Order of two Bloch levels at X in a tetragonal lattice with space group P4₂/mbc

A particle in the infinite continuum has H = −∇² + V, with

V = 0.8 C₁ + 0.3 C₂ + 0.2 C₃
C₁ = cos 2z
C₂ = cos 2x cos z − cos 2y cos z
C₃ = sin 2x sin y − sin x sin 2y

The coordinates are the phases bᵢ·r of the cell's reciprocal basis, so ∇² = ∂x² + ∂y² + 0.25∂z², with energies in units of ħ²b₁²/2m. Reciprocal vectors G = (h, j, l) have integer entries, and |G|² = h² + j² + 0.25l².

At Bloch vector k = (1/2, 0, 0), sector A is even under (x, y, z) → (x, y, −z), and odd under (−x + π, y + π, z). Sector B is odd under (−x, −y, z) and (x, y, −z). Bound their lowest levels, E_A and E_B, and Δ = E_B − E_A.

Bounds are rounded outwards (lower ones down, upper ones up), and each term in a sum's upper bound is rounded up. Percentages, and bounds on Δ for this V, come from the printed numbers.

Term by term V ≥ −(0.8×1 + 0.3×2 + 0.2×2) = −1.8, and subdividing the cell proves V ≥ v = −1.11.

Sector A has symmetrized waves of kinetic energy 0.25, 0.5, 1.25, …, of which 14 are needed.

function | kinetic energy t | mean square
f₁ = cos(x/2) − sin(x/2) | 0.25 | 1
f₂ = cos(x/2) cos 2z − sin(x/2) cos 2z | 1.25 | 1/2
f₃ = cos(3x/2) cos z + sin(3x/2) cos z | 2.5 | 1/2
f₄ = cos(3x/2 + y) − sin(3x/2 − y) | 3.25 | 1
f₅ = sin(3x/2 + y) − cos(3x/2 − y) | 3.25 | 1
f₆ = cos(x/2 + 2y) − sin(x/2 − 2y) | 4.25 | 1
f₇ = sin(x/2 + 2y) − cos(x/2 − 2y) | 4.25 | 1
f₈ = cos(x/2 + 2y) cos z − sin(x/2 − 2y) cos z | 4.5 | 1/2
f₉ = sin(x/2 + 2y) cos z − cos(x/2 − 2y) cos z | 4.5 | 1/2
f₁₀ = cos(3x/2 + 2y) + sin(3x/2 − 2y) | 6.25 | 1
f₁₁ = sin(3x/2 + 2y) + cos(3x/2 − 2y) | 6.25 | 1
f₁₂ = cos(5x/2) cos z − sin(5x/2) cos z | 6.5 | 1/2
f₁₃ = cos(5x/2 + y) + sin(5x/2 − y) | 7.25 | 1
f₁₄ = sin(5x/2 + y) + cos(5x/2 − y) | 7.25 | 1

C₁f₁ = f₂
C₂f₁ = (1/2) f₃ − (1/2) f₈ + (1/2) f₉ + (1/2) f₁₂
C₃f₁ = −(1/4) f₄ − (1/4) f₅ + (1/4) f₆ + (1/4) f₇ + (1/4) f₁₀ − (1/4) f₁₁ − (1/4) f₁₃ + (1/4) f₁₄
Vf₁ = 0.8 f₂ + 0.15 f₃ − 0.05 f₄ − 0.05 f₅ + 0.05 f₆ + 0.05 f₇ − 0.15 f₈ + 0.15 f₉ + 0.05 f₁₀ − 0.05 f₁₁ + 0.15 f₁₂ − 0.05 f₁₃ + 0.05 f₁₄

So f₁ has energy θ = 0.25, and squared couplings (after normalization) w₂ = 0.8²/2 = 0.32, w₃ = 0.15²/2 = 0.01125, w₄ = 0.05² = 0.0025, w₅ = 0.05² = 0.0025, w₆ = 0.05² = 0.0025, w₇ = 0.05² = 0.0025, w₈ = 0.15²/2 = 0.01125, w₉ = 0.15²/2 = 0.01125, w₁₀ = 0.05² = 0.0025, w₁₁ = 0.05² = 0.0025, w₁₂ = 0.15²/2 = 0.01125, w₁₃ = 0.05² = 0.0025 and w₁₄ = 0.05² = 0.0025. W = V − v is nonnegative with mean 1.11 in f₁, so Cauchy–Schwarz gives W ≥ |Wf₁⟩⟨Wf₁|/⟨f₁, Wf₁⟩ (Aronszajn). This rank-one term lifts the lowest level of −∇² + v from −0.86 to at least E, for any E between that and the next level, −0.61, at which Σ w/(t + v − E) ≤ 1.11²/(E + 0.86) − 1.11. At E = −0.62 the left side is 0.32/0.76 + 0.01125/2.01 + 0.005/2.76 + 0.005/3.76 + 0.0225/4.01 + 0.005/5.76 + 0.01125/6.01 + 0.005/6.76 ≤ 0.422 + 0.006 + 0.002 + 0.002 + 0.006 + 0.001 + 0.002 + 0.001 = 0.442 and the right is at least 4.023, so E_A ≥ −0.62. V averages 0 in f₂, so f₁ + u f₂ has energy (0.25 + 0.8 u + 0.625 u²)/(1 + 0.5 u²), and u = −0.64 gives E_A ≤ 0.00.

Sector B starts at t = 0.5, 1.25, 1.5, …, of which 14 are needed.

function | t | mean square
g₁ = sin(x/2) sin z | 0.5 | 1/4
g₂ = sin(x/2) sin 3z | 2.5 | 1/4
g₃ = sin(3x/2) sin 2z | 3.25 | 1/4
g₄ = sin(3x/2 + y) sin z | 3.5 | 1/4
g₅ = sin(3x/2 − y) sin z | 3.5 | 1/4
g₆ = sin(x/2 + 2y) sin z | 4.5 | 1/4
g₇ = sin(x/2 − 2y) sin z | 4.5 | 1/4
g₈ = sin(x/2 + 2y) sin 2z | 5.25 | 1/4
g₉ = sin(x/2 − 2y) sin 2z | 5.25 | 1/4
g₁₀ = sin(3x/2 + 2y) sin z | 6.5 | 1/4
g₁₁ = sin(3x/2 − 2y) sin z | 6.5 | 1/4
g₁₂ = sin(5x/2) sin 2z | 7.25 | 1/4
g₁₃ = sin(5x/2 + y) sin z | 7.5 | 1/4
g₁₄ = sin(5x/2 − y) sin z | 7.5 | 1/4

C₁g₁ = −(1/2) g₁ + (1/2) g₂
C₂g₁ = −(1/4) g₃ − (1/4) g₈ − (1/4) g₉ + (1/4) g₁₂
C₃g₁ = (1/4) g₄ − (1/4) g₅ − (1/4) g₆ + (1/4) g₇ + (1/4) g₁₀ − (1/4) g₁₁ − (1/4) g₁₃ + (1/4) g₁₄
Vg₁ = −0.4 g₁ + 0.4 g₂ − 0.075 g₃ + 0.05 g₄ − 0.05 g₅ − 0.05 g₆ + 0.05 g₇ − 0.075 g₈ − 0.075 g₉ + 0.05 g₁₀ − 0.05 g₁₁ + 0.075 g₁₂ − 0.05 g₁₃ + 0.05 g₁₄

Here θ = 0.5 − 0.4 = 0.1, and w₂ = 0.4² = 0.16, w₃ = 0.075² = 0.005625, w₄ = 0.05² = 0.0025, w₅ = 0.05² = 0.0025, w₆ = 0.05² = 0.0025, w₇ = 0.05² = 0.0025, w₈ = 0.075² = 0.005625, w₉ = 0.075² = 0.005625, w₁₀ = 0.05² = 0.0025, w₁₁ = 0.05² = 0.0025, w₁₂ = 0.075² = 0.005625, w₁₃ = 0.05² = 0.0025 and w₁₄ = 0.05² = 0.0025. Now W has mean 0.71, and E = −0.01 lies between −0.61 and 0.14. The sum is 0.16/1.4 + 0.005625/2.15 + 0.005/2.4 + 0.005/3.4 + 0.01125/4.15 + 0.005/5.4 + 0.005625/6.15 + 0.005/6.4 ≤ 0.115 + 0.003 + 0.003 + 0.002 + 0.003 + 0.001 + 0.001 + 0.001 = 0.129, against 0.71²/0.6 − 0.71 ≥ 0.13, so E_B ≥ −0.01. V averages 0 in g₂, so g₁ + u g₂ has energy (0.1 + 0.8 u + 2.5 u²)/(1 + u²), and u = −0.16 gives E_B ≤ 0.04.

So far −0.01 ≤ Δ ≤ 0.66, which leaves the order open. Now let P project on a sector's n functions of least kinetic energy, listed above or not. Ritz's upper bound ignores the rest. Schur's lower bound keeps the couplings to them, but lowers V to −1.11 among them. Aronszajn's lowers W = V + 1.11 ≥ 0 to WP(PWP)⁻¹PW, and also bounds the second level, which Temple's inequality needs.

sector | n | Ritz (upper) | Schur | Aronszajn | Temple | (upper − best lower)/splitting | time
A | 1 | 0.25 | −0.62 | −0.62 | no bound | 1845% | 5 ms
A | 5 | −0.004 | −0.027 | −0.026 | −0.180 | 47% | 7 ms
A | 12 | −0.006 | −0.025 | −0.024 | −0.089 | 38% | 7 ms
A | 27 | −0.0175 | −0.0211 | −0.0210 | −0.0416 | 7.4% | 9 ms
A | 62 | −0.020481 | −0.020529 | −0.020528 | −0.021020 | 0.10% | 25 ms
A | 143 | −0.0205219 | −0.0205234 | −0.0205234 | −0.0205517 | 0.0032% | 80 ms
A | 252 | −0.02052320 | −0.02052324 | −0.02052324 | −0.02052417 | 8.5×10⁻⁵% | 0.2 s
B | 1 | 0.10 | −0.03 | −0.01 | −4.97 | 233% | 4 ms
B | 4 | 0.10 | −0.03 | −0.01 | −0.15 | 233% | 5 ms
B | 9 | 0.0339 | 0.0252 | 0.0253 | −0.0062 | 18% | 6 ms
B | 23 | 0.0297 | 0.0261 | 0.0262 | 0.0086 | 7.4% | 8 ms
B | 56 | 0.026669 | 0.026636 | 0.026637 | 0.026345 | 0.068% | 17 ms
B | 125 | 0.02664102 | 0.02664004 | 0.02664004 | 0.02662307 | 0.0021% | 49 ms
B | 215 | 0.02664012 | 0.02664009 | 0.02664009 | 0.02663969 | 6.4×10⁻⁵% | 0.1 s

Hence 0.04716329 ≤ Δ ≤ 0.04716336, and A is lower. Among all the levels at this k (uncertified), E_A is shared by bands 1 and 2 and E_B is shared by bands 3 and 4.

First-order perturbation theory gives Δ = −0.15, with the wrong sign. Second order gives 0.25 − 0.32/1 − 0.01125/2.25 − 0.005/3 − 0.005/4 − 0.0225/4.25 − 0.005/6 − 0.01125/6.25 − 0.005/7 ≈ −0.0866 for A, which is provably too low, by about 140% of |Δ|. For B it gives 0.1 − 0.16/2 − 0.005625/2.75 − 0.005/3 − 0.005/4 − 0.01125/4.75 − 0.005/6 − 0.005625/6.75 − 0.005/7 ≈ 0.0103, which is provably too low, by about 35% of |Δ|.

By Hellmann–Feynman, ⟨C⟩ is a level's slope in that term's amplitude. Every term has mean 0 in f₁. The means in the converged states are uncertified, and the last column is proved.

term | mean in state A | in g₁ | in state B | Δ without the term
C₁ | −0.55 | −1/2 | −0.65 | [0.256, 0.257]
C₂ | −0.03 | 0 | −0.02 | [0.0459, 0.0460]
C₃ | −0.04 | 0 | −0.04 | [0.0471, 0.0472]